Raising a lower bound a few Pauli strings at a time: 10 electrons in 8 orbitals of CrO₄²⁻

CrO₄²⁻, tetrahedral at the metal. Bond lengths in Å: Cr–O4 1.65. We keep 10 electrons in 8 localized RHF/def2-SVP orbitals, and freeze the other 48. Filled in the mean field: 1 = σ(Cr–O4), 2 = p(O2), 3 = p(O4), 4 = p′(O4), 5 = p(O5). Empty: 6 = dz²(Cr), 7 = dx²−y²(Cr), 8 = σ*(Cr–O4).

We keep only the states in which each of the orbital pairs (1, 8), (3, 7) and (4, 6) holds one up and one down electron. Orbitals 2 and 5 stay full. Each electron is then a qubit, which is 0 in the first orbital of its pair and 1 in the second. Qubits 1, 2 and 3 are the pairs' up electrons, and 4, 5 and 6 their down electrons. Leaving out states can only raise the energy, so a lower bound for these qubits is not one for the whole active space. In Pauli strings, with rounded coefficients in millihartree and without its constant or any very small terms, H is defined as the average of this sum and its image under the exchange of qubits 1 ↔ 4, 2 ↔ 5 and 3 ↔ 6:
1051 X1 − 1116 Z1 + 484 X2 − 1279 Z2 + 484 X3 − 1275 Z3 + 111 X1X2 − 214 X1Z2 − 2 Y1Y2 − 55 Z1X2 + 111 Z1Z2 + 111 X1X3 − 212 X1Z3 − 2 Y1Y3 − 55 Z1X3 + 108 Z1Z3 + 141 X1X4 − 148 X1Z4 + 56 Z1Z4 + 122 X1X5 − 239 X1Z5 − 58 Z1X5 + 132 Z1Z5 + 122 X1X6 − 238 X1Z6 − 58 Z1X6 + 130 Z1Z6 + 66 X2X3 − 110 X2Z3 − 9 Y2Y3 − 110 Z2X3 + 227 Z2Z3 + 40 X2X5 − 141 X2Z5 + 143 Z2Z5 + 62 X2X6 − 120 X2Z6 − 120 Z2X6 + 238 Z2Z6 + 39 X3X6 − 141 X3Z6 + 143 Z3Z6

E₀ is the lowest eigenvalue of this H. Its energy is linear in the moments, the expectation values of Pauli strings. As H is real, we can take the state to be real, so that strings with an odd number of Y's have moment zero. We also average the state over the exchange, so that a string and its image have the same moment. Minimizing ⟨H⟩ over all values of the moments that meet a chosen set of necessary conditions is a semidefinite program, and gives a lower bound (the moment or sum-of-squares hierarchy, or bootstrap).

The conditions that we impose are:
- Box bounds: every moment is within ±1.
- The square O†O has ⟨O†O⟩ ≥ 0 for every real combination O of the operators in a chosen basis, so that their moment matrix ⟨A†B⟩ is positive semidefinite. The basis can hold 1 and any string on one or two qubits, times i if it has an odd number of Y's. Products follow from X² = Y² = Z² = 1, XY = iZ, YZ = iX and ZX = iY. A moment enters the program when it first appears in H or in a condition, so a larger basis can bring new unknowns. So we test a candidate on the known part of its matrix, leaving out the operators whose products with it are new moments.

This H is small enough to diagonalize, so we do that first. To make a trial state, we take the main kets of the exact lowest state, and optimize and round their amplitudes. This trial state, which we don't normalize, gives an upper bound. Its kets give the qubits in order, with Z = 1 on 0 and Z = −1 on 1.
ψ = 100|000000⟩ − 9|100100⟩ + 8|010000⟩ + 8|001000⟩ + 8|000010⟩ + 8|000001⟩ − 6|010100⟩ − 6|001100⟩ − 6|100010⟩ − 6|100001⟩ − 5|110000⟩ − 5|101000⟩ − 5|010010⟩ − 5|000110⟩ − 5|001001⟩ − 5|000101⟩ − 4|011000⟩ − 4|000011⟩ − 3|001010⟩ − 3|010001⟩ + 2|110100⟩ + 2|101100⟩ + 2|100110⟩ + 2|100101⟩ + |011100⟩ + |110010⟩ + |010110⟩ + |001110⟩ + |110001⟩ + |101001⟩ + |001101⟩ + |100011⟩
Its energy is U ≈ −2430.451, and its correlation energy, counted from its first ket, is 48. By the gap we mean U minus the lower bound, and by a gain or loss a rise or fall of the lower bound. We also use E₀ to judge our progress and decide when to stop.

We start with these operators in the basis:
Basis: 1, X1, Z1, X2, Z2, X3, Z3, X4, Z4, X5, Z5, X6, Z6
The bound is then −2697.2.

At each step we look for single operators or small groups that would rule out the current minimizer, and shortlist them, mainly by cheap estimates that use ψ. We try each candidate by solving again, and keep the one that raises the bound most per operator. Those that we show or work through are picked afterwards: the winner, and a sample that favours large gains and violations. Choices are made before rounding, and ties or very near ties are broken arbitrarily. Gains, losses and computed bounds follow from the rounded gaps, so a very small gain or loss shows as zero. Moments, matrix entries, weights and other diagnostics are each rounded from unrounded values, so they can disagree in the last digits, or show as zero when small. Numbers are computed in floating point unless they are called proved. Proved bounds are rounded outwards, and the windows between them come from the printed numbers, as do percentages. By the minimizer we mean the optimal moments, taken near their analytic centre if they aren't unique.

The dual solution is a certificate: it writes ⟨H⟩ as the bound plus nonnegative terms, such as weighted squares. A term's slack is its value in ψ, so the slacks add up to the gap and show where the bound, or ψ, falls short. In a tight certificate, an operator's square can therefore have a large weight only if the operator nearly annihilates ψ. A certificate's split into squares isn't unique, so squares that we quote in different places can come from different splits. If a square averages to −v at the minimizer, forcing it up to zero should raise the bound by about kv²/2, where k is its stiffness. A new operator often gains more than that, since it allows other squares too. One extra solve gives the stiffness of every square: 1/k = gᵀ(∇²Φ)⁻¹g, where g is the gradient of that average with respect to the independent moments, and Φ = −μ Σ log det is the interior-point solver's barrier, summed over the blocks and scalar inequalities, at the central path's point with μ = gap/200.

Step 1. The gap is 266.7. We try 30 candidates, and show 10.
(a) The minimizer has ⟨X1X4⟩ = −1.00 (−0.13 in ψ; coefficient 141 in ⟨H⟩, counting every term with this moment) and ⟨Z1⟩ = 1.00. For O = X1 + 0.7 iY1 + 0.7 X4,
⟨O†O⟩ = 1.98 − 1.4⟨Z1⟩ + 1.4⟨X1X4⟩ = 1.98 − 1.40 − 1.40 = −0.82, against 0.45 in ψ.
Adding iY1 would give the enlarged matrix the lowest eigenvalue −0.55, whose eigenvector's square has stiffness 480, which suggests a gain of 73. It gains 135.2.
(b) The minimizer has ⟨X2X3⟩ = 1 (−0.04 in ψ; coefficient 66 in ⟨H⟩), ⟨Y2Y3⟩ = 1 (0.10 in ψ; coefficient −9 in ⟨H⟩) and ⟨Z2Z3⟩ = 1. For O = Z5 − Z6 + iX5Y6 − iY5X6,
⟨O†O⟩ = 4 − 4⟨Z2Z3⟩ − 4⟨Y2Y3⟩ − 4⟨X2X3⟩ = 4.00 − 4.00 − 4.00 − 4.00 = −8.00, against 0.01 in ψ.
Adding iX5Y6 and iY5X6 would give eigenvalue −2.0 and stiffness 16, so we expect 32. They gain 20.1, and separately they gain 18.3 and 18.4.
Gains from other candidates: iY4 → 135.2; X1X4 → 47.4; X1Z4 → 45.9; Z1X4 → 45.9; iZ1Y4 → 30.9; iY2Z3 → 39.1; iZ3Y5 and iZ3Y6 → 62.4; iY5X6 → 18.4.
We keep iY1. To see why iY1 and X1 go together, note that iY1|000000⟩ = −X1|000000⟩. So this ket of ψ is annihilated by iY1 + X1. Its square averages to 0.083 in ψ, against 1.0 for iY1 alone. The new certificate has iY1 in the square of X1 + 0.84 iY1 − 0.4 Z1 + 1.88 + …, with weight 238.

Step 2. The gap is 131.5. We try 38 candidates, and show 13.
Terms with most slack, taking at most one from each block: the square of Z6 + Z5 + 0.95 Z2 − 3.62 + … with weight 52 has 72.
(a) The minimizer has ⟨X2X3⟩ = 1 (−0.04 in ψ; coefficient 66 in ⟨H⟩), ⟨Y2Y3⟩ = 1 (0.10 in ψ; coefficient −9 in ⟨H⟩), ⟨Z2Z6⟩ = 0.73 and ⟨Z3Z6⟩ = 0.73. For O = X5 − X6 + iZ3Y5 − iZ3Y6,
⟨O†O⟩ = 4 − 2⟨X2X3⟩ − 2⟨Z2Z6⟩ − 2⟨Z3Z6⟩ − 2⟨Y2Y3⟩ = 4.00 − 2.00 − 1.46 − 1.46 − 2.00 = −2.92, against 0.13 in ψ.
Adding iZ3Y5 and iZ3Y6 would bring in 4 new moments, and give eigenvalue −1.0 and stiffness 65, so we expect 33. They gain 53.0, and separately they gain 23.9 and 20.6.
(b) The minimizer has ⟨Z2Z3⟩ = 1. For O = X2 − X3 + iY2Z3,
⟨O†O⟩ = 3 − 2⟨X2X3⟩ − 2⟨Z2Z3⟩ − 2⟨Y2Y3⟩ = 3.00 − 2.00 − 2.00 − 2.00 = −3.00, against 1.0 in ψ.
Adding iY2Z3 would bring in the new moment ⟨Y1Y2Z3⟩, and give eigenvalue −1.0 and stiffness 33, so we expect 17. It gains 32.6.
Gains from other candidates: X1X4 → 8.0; iY2X3 → 14.9; X2X5 → 14.2; iY2Z5 and iY3Z5 → 52.8; iZ2Y5 and iZ2Y6 → 52.8; iY2Z6 and iY3Z6 → 53.0; iZ3Y5 → 23.9; X3X6 → 13.6; X3Z6 → 25.0; iY5Z6 → 32.6; iZ5Y6 → 32.5.
We keep iY2Z3. Note that iY2Z3|000000⟩ = −X2|000000⟩. So this ket of ψ is annihilated by iY2Z3 + X2. Its square averages to 0.12 in ψ, against 1.0 for iY2Z3 alone. The new certificate has iY2Z3 in the square of X2 + 0.95 iY2Z3 − 0.92 Z5 + 1.75 + …, with weight 30.

Step 3. The gap is 98.9. We try 30 candidates, and show 8.
(a) The minimizer has ⟨Y1Y3⟩ = 1 (0.12 in ψ; coefficient −2 in ⟨H⟩), ⟨Z1⟩ = 0.94, ⟨Z3⟩ = 0.89 and ⟨X1X3⟩ = −0.01. For O = iY1 − iY3 + 0.6 X1 − 0.6 X3,
⟨O†O⟩ = 2.72 − 2⟨Y1Y3⟩ − 1.2⟨Z1⟩ − 1.2⟨Z3⟩ − 0.72⟨X1X3⟩ = 2.72 − 2.00 − 1.13 − 1.07 + 0.01 = −1.47, against 0.23 in ψ.
Adding iY3 would give eigenvalue −0.71 and stiffness 32, so we expect 8.1. It gains 43.0.
(b) The minimizer has ⟨X3Z6⟩ = 0.68 (0.14 in ψ; coefficient −141 in ⟨H⟩) and ⟨Z1Z3⟩ = 0.95. For O = Z6 − 0.8 Z4 − 0.6 iZ3Y6,
⟨O†O⟩ = 2 − 1.6⟨Z1Z3⟩ − 1.2⟨X3Z6⟩ = 2.00 − 1.52 − 0.82 = −0.34, against 0.33 in ψ.
Adding iZ3Y6 would bring in the new moments ⟨Y2Y6⟩, ⟨Y3Y6⟩ and ⟨Y1Z3Y6⟩, and give eigenvalue −0.26 and stiffness 510, so we expect 17. It gains 19.1.
Gains from other candidates: iY5 → 18.9; iY6 → 40.7; iY1Z3 → 5.5; iZ1Y3 → 32.3; iY3Z4 → 26.5; iY3X6 → 13.1.
We keep iY3. Note that iY3|000000⟩ = −X3|000000⟩. So this ket of ψ is annihilated by iY3 + X3. Its square averages to 0.068 in ψ, against 1.0 for iY3 alone. The new certificate has iY3 in the square of X3 + 0.9 iY3 − 0.88 Z6 + 2.75 + …, with weight 42.

Step 4. The gap is 55.9. We try 29 candidates, and show 8.
Terms with most slack: the square of Z5 + 0.86 Z6 + 0.73 Z3 − 3.32 + … with weight 99 has 32.
(a) The minimizer has ⟨X2X5⟩ = −0.43 (−0.06 in ψ; coefficient 40 in ⟨H⟩), ⟨X2Z5⟩ = 0.43 (0.14 in ψ; coefficient −141 in ⟨H⟩), ⟨X2⟩ = 0.26 and ⟨Z2⟩ = 0.93. For O = X5 + 0.9 iY5 + 0.6 X2 − 0.4 Z5,
⟨O†O⟩ = 2.33 − 1.8⟨Z2⟩ + 1.2⟨X2X5⟩ − 0.72⟨X2⟩ − 0.48⟨X2Z5⟩ = 2.33 − 1.67 − 0.52 − 0.19 − 0.21 = −0.26, against 0.36 in ψ.
Adding iY5 would bring in the new moments ⟨Y1Y5⟩, ⟨Y2Y6⟩ and ⟨Y2Z3Y5⟩, and give eigenvalue −0.21 and stiffness 930, so we expect 21. It gains 19.6.
(b) The minimizer has ⟨Y1Y2⟩ = 1 (0.11 in ψ; coefficient −2 in ⟨H⟩). For O = iY2 − 0.7 iY1 + 0.7 X2,
⟨O†O⟩ = 1.98 − 1.4⟨Y1Y2⟩ − 1.4⟨Z2⟩ = 1.98 − 1.40 − 1.30 = −0.72, against 0.47 in ψ.
Adding iY2 would give eigenvalue −0.66 and stiffness 32, so we expect 7.0. It gains 21.6.
Gains from other candidates: iX1Y2 → 2.3; iZ1Y2 → 11.2; iY1Z3 → 3.1; X2Z3 → 8.2; iZ4Y5 → 9.7; X5Z6 and iY5Z6 → 11.5.
We keep iY2. Note that iY2|000000⟩ = −X2|000000⟩. So this ket of ψ is annihilated by iY2 + X2. Its square averages to 0.068 in ψ, against 1.0 for iY2 alone. The new certificate has iY2 in the square of X2 − 0.93 Z2 + 0.89 iY2 + 2.27 + …, with weight 51.

Step 5. The gap is 34.3. We try 29 candidates, and show 10.
Terms with most slack: the square of X1 − 0.91 Z6 − 0.89 Z5 + 4 + … with weight 84 has 20.
The minimizer has ⟨Z3Z6⟩ = 0.64 (0.94 in ψ) and ⟨Z3⟩ = 0.90. For O = Z3 + Z6 − Z3Z6 − 1,
⟨O†O⟩ = 4 + 4⟨Z3Z6⟩ − 8⟨Z3⟩ = 4.00 + 2.56 − 7.20 = −0.64, against 0.040 in ψ.
Adding Z3Z6 would bring in 4 new moments, and give eigenvalue −0.16 and stiffness 490, so we expect 6.3. It gains 4.9.
Gains from other candidates: X1Z4 and iY1Z4 → 4.9; Z1Z4 → 4.1; iY1Z6 → 1.3; iY2Z4 → 1.9; iY2Z5 → 2.2; Z2Z5 → 4.7; Z2Z6 → 2.3; iY3Z4 → 1.3; iY3Z6 → 1.9.
We keep Z3Z6. Note that Z3Z6|000000⟩ = Z6|000000⟩. So this ket of ψ is annihilated by Z3Z6 − Z6. Its square averages to 0.068 in ψ, against 1.0 for Z3Z6 alone. The new certificate has Z3Z6 in the square of X3 + 0.97 iY3 − 0.57 Z6 + 0.3 Z3Z6 + 0.59 + …, with weight 65.

Step 6. The gap is 29.42. We try 31 candidates, and show 11.
(a) The minimizer has ⟨X2X5⟩ = −0.268 (−0.06 in ψ; coefficient 40 in ⟨H⟩) and ⟨Z1Z2⟩ = 0.976 (0.94 in ψ). For O = X2 + iZ1Y2 + 0.3 X5,
⟨O†O⟩ = 2.09 − 2⟨Z1Z2⟩ + 0.6⟨X2X5⟩ = 2.090 − 1.952 − 0.161 = −0.023, against 0.18 in ψ.
Adding iZ1Y2 would bring in the new moment ⟨Z1Y2Y3⟩, and give eigenvalue −0.068 and stiffness 1600, so we expect 3.7. It gains 2.95.
(b) The minimizer has ⟨Z2Z6⟩ = 0.70 (0.94 in ψ), ⟨Z2⟩ = 0.90 and ⟨Z3⟩ = 0.93. For O = Z2 + Z6 − Z2Z6 − 1,
⟨O†O⟩ = 4 + 4⟨Z2Z6⟩ − 4⟨Z3⟩ − 4⟨Z2⟩ = 4.00 + 2.80 − 3.72 − 3.60 = −0.52, against 0.015 in ψ.
Adding Z2Z6 would bring in 7 new moments, and give eigenvalue −0.17 and stiffness 430, so we expect 6.2. It gains 3.46.
Gains from other candidates: X1Z5 and iY1Z5 → 3.27; iY1Z5 → 1.87; Z1Z5 → 2.91; iY1Z6 → 1.40; iY3Z4 → 1.20; Z3Z4 → 2.49; X3Z5 → 1.11; iY3Z5 → 2.02; Z3Z5 → 3.45.
We keep Z2Z6.

Step 7. The gap is 25.96. We try 29 candidates, and show 7.
add | lowest eigenvector of the enlarged matrix | eigenvalue −v | eigenvector's square in ψ | k | kv²/2 | gain
iY1Z2 | 0.8 X1 + 0.4 iY1Z2 + 0.3 iY1 − 0.2 X2 + … | −0.036 | 0.026 | 970 | 0.63 | 1.07
X1Z4, iY1Z4 | 0.5 X1 − 0.5 X1Z4 + 0.5 iY1 − 0.5 iY1Z4 + … | −0.10 | 0.037 | 690 | 3.5 | 2.14
X2Z3, X2Z5, iY2Z5 | 0.5 X2Z5 + 0.5 iY2Z5 − 0.3 iY2 − 0.3 X2 + … | −0.23 | 0.015 | 240 | 6.3 | 7.94
Z2Z4 | 0.5 Z4 − 0.5 Z2Z4 + 0.3 Z2 − 0.3 + … | −0.15 | 0.024 | 200 | 2.3 | 1.30
X2Z5, iY2Z5 | 0.5 X2 − 0.5 iY2Z5 − 0.5 X2Z5 + 0.4 iY2 + … | −0.19 | 0.014 | 350 | 6.3 | 7.58
Z2Z5 | 0.5 Z5 − 0.5 Z2Z5 + 0.4 Z2 + 0.3 Z2Z6 + … | −0.25 | 0.019 | 200 | 6.3 | 6.76
Z3Z4 | 0.6 Z4 − 0.5 Z3Z4 + 0.3 Z3 − 0.3 + … | −0.062 | 0.027 | 280 | 0.54 | 0.50
We keep Z2Z5.

Step 8. The gap is 19.20. We try 30 candidates, and show 7.
Terms with most slack: the square of X1 + 0.81 iY1 − 0.58 Z5 + 2.9 + … with weight 139 has 10.8.
add | eigenvector | −v | in ψ | k | kv²/2 | gain
iY1X2 | 0.3 Z2 − 0.3 X1 + 0.07 iY1X2 − 0.6 + … | −0.0035 | 0.017 | 36000 | 0.22 | 1.19
iY1X3 | 0.3 Z3 − 0.3 X1 + 0.07 iY1X3 − 0.6 + … | −0.0038 | 0.017 | 33000 | 0.24 | 1.30
iX1Y4 | 0.6 Z4 − 0.4 Z5 + 0.1 iX1Y4 − 0.5 + … | −0.010 | 0.048 | 6300 | 0.32 | 0.38
Z1Z6 | 0.6 Z1 − 0.6 Z1Z6 + 0.3 Z6 − 0.3 + … | −0.093 | 0.029 | 170 | 0.74 | 0.62
iY2Z4 | 0.8 iY2 + 0.4 X2 − 0.2 iY2Z4 + 0.2 Z4 + … | −0.0087 | 0.028 | 24000 | 0.91 | 0.85
Z2Z4 | 0.6 Z4 − 0.6 Z2Z4 + 0.3 Z2 − 0.3 + … | −0.094 | 0.029 | 170 | 0.75 | 0.64
X2Z5 | 0.5 Z5 − 0.4 X2 + 0.3 X2Z5 − 0.5 + … | −0.017 | 0.0052 | 2500 | 0.36 | 0.67
We keep iY1X3.

Step 9. The gap is 17.90. We try 29 candidates, and show 8.
add | eigenvector | −v | in ψ | k | kv²/2 | gain
iY1X2 | 0.4 Z2 + 0.3 Z4 + 0.07 iY1X2 − 0.6 + … | −0.0040 | 0.018 | 26000 | 0.21 | 1.25
X1X4 | 0.4 Z1 + 0.4 Z4 − 0.2 X1X4 − 0.8 + … | −0.021 | 0.032 | 3300 | 0.73 | 0.63
iX1Y4 | 0.6 Z4 − 0.4 Z5 + 0.1 iX1Y4 − 0.5 + … | −0.010 | 0.048 | 4200 | 0.21 | 0.29
Z1Z4 | 0.5 Z1Z4 − 0.5 Z1 − 0.5 Z4 + 0.5 + … | −0.091 | 0.037 | 460 | 1.9 | 1.07
Z1Z5 | 0.6 Z1 − 0.5 Z1Z5 + 0.4 Z5 + 0.3 Z2Z5 + … | −0.10 | 0.027 | 220 | 1.1 | 0.70
X2Z3 | 0.5 iY2 + 0.5 X2 − 0.5 iY2Z3 − 0.5 X2Z3 + … | −0.018 | 0.0013 | 1600 | 0.26 | 0.35
Z2Z4 | 0.6 Z4 − 0.6 Z2Z4 + 0.3 Z2Z5 − 0.3 + … | −0.11 | 0.029 | 180 | 1.1 | 0.72
X2Z5 | 0.5 Z5 − 0.4 Z2Z5 + 0.3 X2Z5 − 0.5 + … | −0.018 | 0.0052 | 2500 | 0.41 | 0.71
We keep iY1X2.

Step 10. The gap is 16.65. We try 30 candidates, and show 7.
The minimizer has ⟨Z1Z2Z6⟩ = 0.797 (0.92 in ψ), ⟨Z3⟩ = 0.940 and ⟨Z1Z2⟩ = 0.906. For O = Z1 − Z2 − Z1Z6 + Z2Z6,
⟨O†O⟩ = 4 − 4⟨Z1Z2⟩ − 4⟨Z3⟩ + 4⟨Z1Z2Z6⟩ = 4.00 − 3.62 − 3.76 + 3.19 = −0.19, against 0.076 in ψ.
Adding Z1Z6 would bring in 9 new moments, and give eigenvalue −0.078 and stiffness 150, so we expect 0.46. It gains 0.35.
Gains from other candidates: X1Z4 and iY1Z4 → 1.64; iY1Z4 → 0.24; Z1Z4 → 1.37; Z2X5 → 0.52; X3Z6 → 0.45; iZ3Y6 → 0.24.
We keep Z1Z4.

Step 11. The gap is 15.28. We try 29 candidates, and show 6.
Gains from some candidates: iX1Y2 → 0.26; iX1Y3 → 0.29; iY1X4 → 0.63; Z1Z5 → 0.35; iY2Z4 → 0.33; Z2Z4 → 0.38.
A larger group can help where its members can't. So when progress is slow, we may also add many of a block's operators at once, and repeatedly drop those that the certificate needs least. Of the groups along the way that are small enough for one step (never over 14) and keep over 15% of the gain that the pruning starts with, we take the one that gains most per operator. Blocks that lack fewer than four operators are left out. A dash means that the operators added gain too little to be worth pruning, or that pruning left no such group. The pruning starts from only 40 of the missing operators.
missing operators | gain from all | group left by pruning | its gain | per operator
131 | 13.52 | iX1Y4, X1Z5, iY1Z5, X1Z6, iY1Z6 | 3.54 | 0.71
We keep iX1Y4, X1Z5, iY1Z5, X1Z6 and iY1Z6.

Step 12. The gap is 11.74. We try 29 candidates, and show 9.
Terms with most slack: the square of X1 + 0.9 iY2 + 0.88 X2 + 3.55 + … with weight 69 has 6.5.
The minimizer has ⟨Y1Y4⟩ = −0.14 (0.18 in ψ; coefficient 0 in ⟨H⟩), ⟨Z1⟩ = 0.95 and ⟨X1X4⟩ = −0.17. For O = X1 + iY1 + X4 + iY4,
⟨O†O⟩ = 4 − 4⟨Z1⟩ + 2⟨X1X4⟩ + 2⟨Y1Y4⟩ = 4.00 − 3.80 − 0.34 − 0.28 = −0.42, against 0.26 in ψ.
Adding iY4 would bring in 5 new moments, and give eigenvalue −0.17 and stiffness 270, so we expect 3.9. It gains 2.95.
Gains from other candidates: iY1Z2 → 0.80; X1X4 → 1.66; iY1X4 → 2.03; iZ1Y4 → 2.58; Z2Z3 → 0.43; Z3X4 and iZ3Y4 → 0.96; iY3Z6 → 0.48; iY4Z6 → 1.45.
We keep iY4. The new certificate has iY4 in the square of X4 + 0.91 iY4 − 0.43 Z1 + 1.58 + …, with weight 64.

Step 13. The gap is 8.79. We try 29 candidates, and show 8.
add | eigenvector | −v | in ψ | k | kv²/2 | gain
iY6, iZ3Y6 | 0.5 Z3Z6 − 0.5 Z6 − 0.4 iY6 − 0.4 Z3 + … | −0.015 | 0.0049 | 3200 | 0.36 | 1.11
X1X2 | 0.4 iY1X2 + 0.4 X1X2 + 0.3 Z2 + 0.3 X1Z6 + … | −0.017 | 0.0058 | 92 | 0.01 | 0.59
Z1Z2 | 0.6 Z1Z2 − 0.3 Z1 − 0.3 Z1Z4 − 0.3 Z2 + … | −0.056 | 0.010 | 200 | 0.31 | 0.25
X2Z3 | 0.5 X2 + 0.5 iY2 − 0.5 X2Z3 − 0.5 iY2Z3 + … | −0.030 | 0.0013 | 1500 | 0.68 | 0.84
iZ2Y3 | 0.6 iY3 − 0.5 iY2 + 0.4 X3 − 0.3 iZ2Y3 + … | −0.0066 | 0.0024 | 31000 | 0.68 | 0.70
Z2Z3 | 0.6 Z2Z3 − 0.4 Z3 + 0.3 Z6 − 0.3 Z2 + … | −0.046 | 0.010 | 380 | 0.40 | 0.60
iY2X5 | 0.5 iY2 + 0.5 Z2 + 0.4 X2 + 0.09 iY2X5 + … | −0.0043 | 0.010 | 17000 | 0.16 | 0.30
X3Z6 | 0.4 Z3 − 0.4 Z3Z6 − 0.4 X3 + 0.4 X3Z6 + … | −0.025 | 0.0067 | 1100 | 0.34 | 0.88
We keep X3Z6.

Step 14. The gap is 7.91. We try 29 candidates, and show 9.
Terms with most slack: the square of iY2 + 0.93 X2 − 0.82 Z5 + 3.2 + … with weight 84 has 5.1.
add | eigenvector | −v | in ψ | k | kv²/2 | gain
X1X2, X1Z2, iY1Z2 | 0.5 iY1Z2 + 0.5 X1Z2 − 0.3 iY1 − 0.3 X1 + … | −0.050 | 0.0031 | 200 | 0.25 | 0.92
Z1Z2 | 0.6 Z1Z2 − 0.4 Z1 − 0.3 Z1Z4 − 0.3 Z2 + … | −0.056 | 0.0095 | 170 | 0.27 | 0.24
X2Z3 | 0.5 X2 − 0.5 X2Z3 − 0.5 iY2Z3 + 0.5 iY2 + … | −0.030 | 0.0017 | 1700 | 0.77 | 0.95
iZ2Y3 | 0.7 iY3 − 0.5 iY2 + 0.3 X3 − 0.3 iZ2Y3 + … | −0.0069 | 0.0019 | 27000 | 0.64 | 0.82
X2Z5 | 0.5 Z5 − 0.4 Z2Z5 − 0.4 X2 + 0.3 X2Z5 + … | −0.020 | 0.0068 | 830 | 0.17 | 0.79
iZ2Y5 | 0.5 Z5 − 0.5 Z2Z5 + 0.3 Z2 − 0.2 iZ2Y5 + … | −0.011 | 0.0070 | 4700 | 0.28 | 0.43
iY2Z6 | 0.5 Z2 − 0.5 Z2Z6 + 0.3 Z6 − 0.2 iY2Z6 + … | −0.0061 | 0.0042 | 5100 | 0.09 | 0.15
Z2X6 | 0.5 Z2Z6 − 0.4 Z3Z6 + 0.4 Z3 − 0.3 Z2X6 + … | −0.018 | 0.0080 | 970 | 0.16 | 0.35
Z5Z6 | 0.6 Z5Z6 − 0.4 Z5 + 0.3 Z2 − 0.3 X3 + … | −0.044 | 0.014 | 280 | 0.27 | 0.40
We keep X2Z3.

Step 15. The gap is 6.96. We try 30 candidates, and show 7.
add | eigenvector | −v | in ψ | k | kv²/2 | gain
X1X2 | 0.4 iY1X2 + 0.4 X1X2 + 0.4 X1Z6 + 0.4 iY1Z6 + … | −0.027 | 0.0078 | 98 | 0.04 | 1.11
Z1Z2 | 0.6 Z1Z2 − 0.3 Z1Z4 − 0.3 Z1 + 0.3 Z4 + … | −0.048 | 0.0092 | 180 | 0.21 | 0.23
X2Z5 | 0.5 Z5 + 0.4 X2Z5 − 0.4 Z2Z5 − 0.3 X2 + … | −0.032 | 0.0083 | 700 | 0.36 | 1.17
Z2X5 | 0.4 Z2Z5 − 0.4 Z5 − 0.4 Z2X5 + 0.4 X5 + … | −0.029 | 0.0077 | 1100 | 0.46 | 0.97
iY2Z6 | 0.6 Z2Z6 − 0.5 Z2 + 0.3 iY2Z6 − 0.3 iY2 + … | −0.013 | 0.0051 | 4400 | 0.37 | 0.55
Z4Z5 | 0.6 Z4Z5 − 0.4 Z1Z4 + 0.4 Z1 − 0.4 Z5 + … | −0.035 | 0.023 | 210 | 0.13 | 0.16
Z4Z6 | 0.6 Z4Z6 − 0.4 Z1Z4 + 0.3 Z1 − 0.3 Z4 + … | −0.033 | 0.021 | 310 | 0.17 | 0.26
We keep X2Z5.

Step 16. The gap is 5.79. We try 29 candidates, and show 9.
Terms with most slack: the square of X1 − 0.78 Z2 + 0.77 X2 + 3.06 + … with weight 97 has 3.5.
add | eigenvector | −v | in ψ | k | kv²/2 | gain
X1Z2, iY1Z2 | 0.5 X1Z2 + 0.5 iY1Z2 − 0.3 iY1 − 0.3 X1 + … | −0.034 | 0.0032 | 450 | 0.26 | 0.51
Z1Z2 | 0.6 Z1Z2 − 0.3 Z1Z4 − 0.3 Z2 − 0.3 Z1 + … | −0.042 | 0.0086 | 240 | 0.21 | 0.28
Z1Z3 | 0.6 Z1Z3 − 0.4 Z3 − 0.3 Z1 + 0.3 Z4 + … | −0.034 | 0.0063 | 280 | 0.16 | 0.27
iY1X5 | 0.4 iY4 − 0.4 iY1Z6 + 0.09 iY1X5 − 0.4 + … | −0.0050 | 0.0052 | 9500 | 0.12 | 0.80
iZ1Y5 | 0.5 Z1Z4 − 0.4 X1 − 0.4 Z4 + 0.3 iZ1Y5 + … | −0.0075 | 0.0057 | 5400 | 0.15 | 0.24
iY2Z5 | 0.5 X2Z5 + 0.5 iY2Z5 + 0.4 iY1 − 0.3 iY2Z3 + … | −0.0071 | 0.0018 | 4700 | 0.12 | 0.33
X2Z6 | 0.4 Z2Z6 − 0.4 X2Z6 − 0.4 Z6 − 0.3 Z2Z5 + … | −0.027 | 0.010 | 960 | 0.35 | 0.87
iY2Z6 | 0.6 Z2Z6 − 0.4 Z2 + 0.4 iY2Z6 − 0.3 Z2Z5 + … | −0.017 | 0.0057 | 2700 | 0.39 | 0.61
Z2X6 | 0.4 Z2Z6 − 0.4 Z2X6 + 0.4 X6 − 0.3 Z2 + … | −0.027 | 0.0090 | 820 | 0.30 | 0.85
We keep X2Z6. The new certificate has X2Z6 in the square of Z6 − 0.92 X2 + 0.4 X2Z6 − 1.07 + …, with weight 30, and its cross terms with X2Z6 supply −26 of the coefficient −120 of ⟨X2Z6⟩ in ⟨H⟩.

In tables, O combines the new operators, and perhaps some already in the basis, so that its square has a negative average at the minimizer.

Steps 17 to 25, showing only what we keep:
step | gap | add | O | ⟨O†O⟩ | in ψ | gain
17 | 4.92 | iY1X5 | (no short one found with round coefficients and a sizeable violation) | – | – | 0.64
18 | 4.28 | iX1Y6 | (no short one found with round coefficients and a sizeable violation) | – | – | 0.54
19 | 3.74 | iY3Z6 | (no short one found with round coefficients and a sizeable violation) | – | – | 0.26
20 | 3.48 | iY2Z5 | (no short one found with round coefficients and a sizeable violation) | – | – | 0.26
21 | 3.22 | X1Z3 | (no short one found with round coefficients and a sizeable violation) | – | – | 0.22
22 | 3.00 | iY6 | (no short one found with round coefficients and a sizeable violation) | – | – | 0.21
23 | 2.786 | iY2X6 | Z6 − 0.92 Z2Z6 + 0.86 Z2 + 0.16 iY2X6 − 0.9 | −0.0071 | 0.0057 | 0.254
24 | 2.532 | iZ1Y5 | (no short one found with round coefficients and a sizeable violation) | – | – | 0.164
25 | 2.368 | iX2Y6 | (no short one found with round coefficients and a sizeable violation) | – | – | 0.105

With 29 operators added, the bound is −2432.714 and the gap is 2.263. We stop here, because little is left to gain in this way.

Putting every allowed operator into the basis would leave a gap of 1.755.

A cheaper search takes the candidate with the highest score per operator at each step, without trying the others. Let −v be the lowest eigenvalue that the candidate's block would have at the minimizer, and s the average in ψ of that eigenvector's square. From the same start, each score picks up to 15 operators, and stops sooner if it finds no candidate that fits. These are its picks, and the gap after each:
By the violation v: iX1Y2 → 248.7; iX1Y3 → 228.2; iX2Y3 and iY2X3 → 216.9; iY1X4 → 187.9; iY3X4 → 170.9; iY3X6 → 158.0; iY2X5 → 143.6; Y1Y2 → 141.6; iZ2Y5 → 122.8; Z2X4 → 117.8; X1X4 → 112.3; Z3X4 → 100.9; iZ5Y6 → 87.7; Z1X4 → 80.0.
By the relative violation v/(v + s): iY1 → 131.5; X3Z4 → 128.3; iY2 → 85.0; Z2Z5 → 79.8; X3Z5 → 77.8; iY3 → 28.92; Z2Z6 → 26.84; Z3Z6 → 22.40; Z5Z6 → 19.46; Z4X6 → 19.13; Z4X5 → 18.92; Z1Z5 → 17.41; X5X6 → 16.71; X4Z5 → 16.18; Z5X6 → 15.87.
By their product v²/(v + s): iX2Y3 and iY2X3 → 246.6; iX1Y2 and iY1X2 → 213.7; iX1Y4 → 184.2; iY2X5 → 174.4; iY3X4 → 158.7; iY3X6 → 140.5; X1Z5 → 138.3; X1X4 → 134.7; iY1Z5 → 97.8; Z2Z5 → 89.3; X3Z5 → 82.9; X3X6 → 81.5; X3X4 → 78.6.
The search above, which also added many operators at once and pruned them, left 11.74 after 15 operators.

The sum-of-squares certificate for the conditions that we chose, rounded to rational numbers and verified in exact arithmetic, proves E₀ ≥ −2432.714. These are some of its main squares:
weight | operator | slack
303 | X1 + 0.81 iY1 − 0.29 Z5 + 1.46 + … | 0.89
126 | X2 + 0.9 iY2 − 0.42 Z2 + 0.96 + … | 0.40
79 | X3 + 0.98 iY3 − 0.33 iY3Z6 + 0.73 + … | 0.25
39 | X6 + 0.98 iY6 − 0.27 Z4 + 0.71 + … | 0.17
24 | iY2Z5 + 0.96 X2Z5 − 0.43 iY2Z3 − 0.41 X2Z3 + … | 0.10
17 | Z6 − 0.81 Z2Z6 + 0.67 Z2 − 0.46 + … | 0.06

With the trial state, we have proved −2432.714 ≤ E₀ ≤ −2430.451, a window of 2.263, or 4.7% of ψ's correlation energy. Our earlier diagonalization gave E₀ ≈ −2432.206, so the lower bound is off by 0.508 and the upper by 1.755.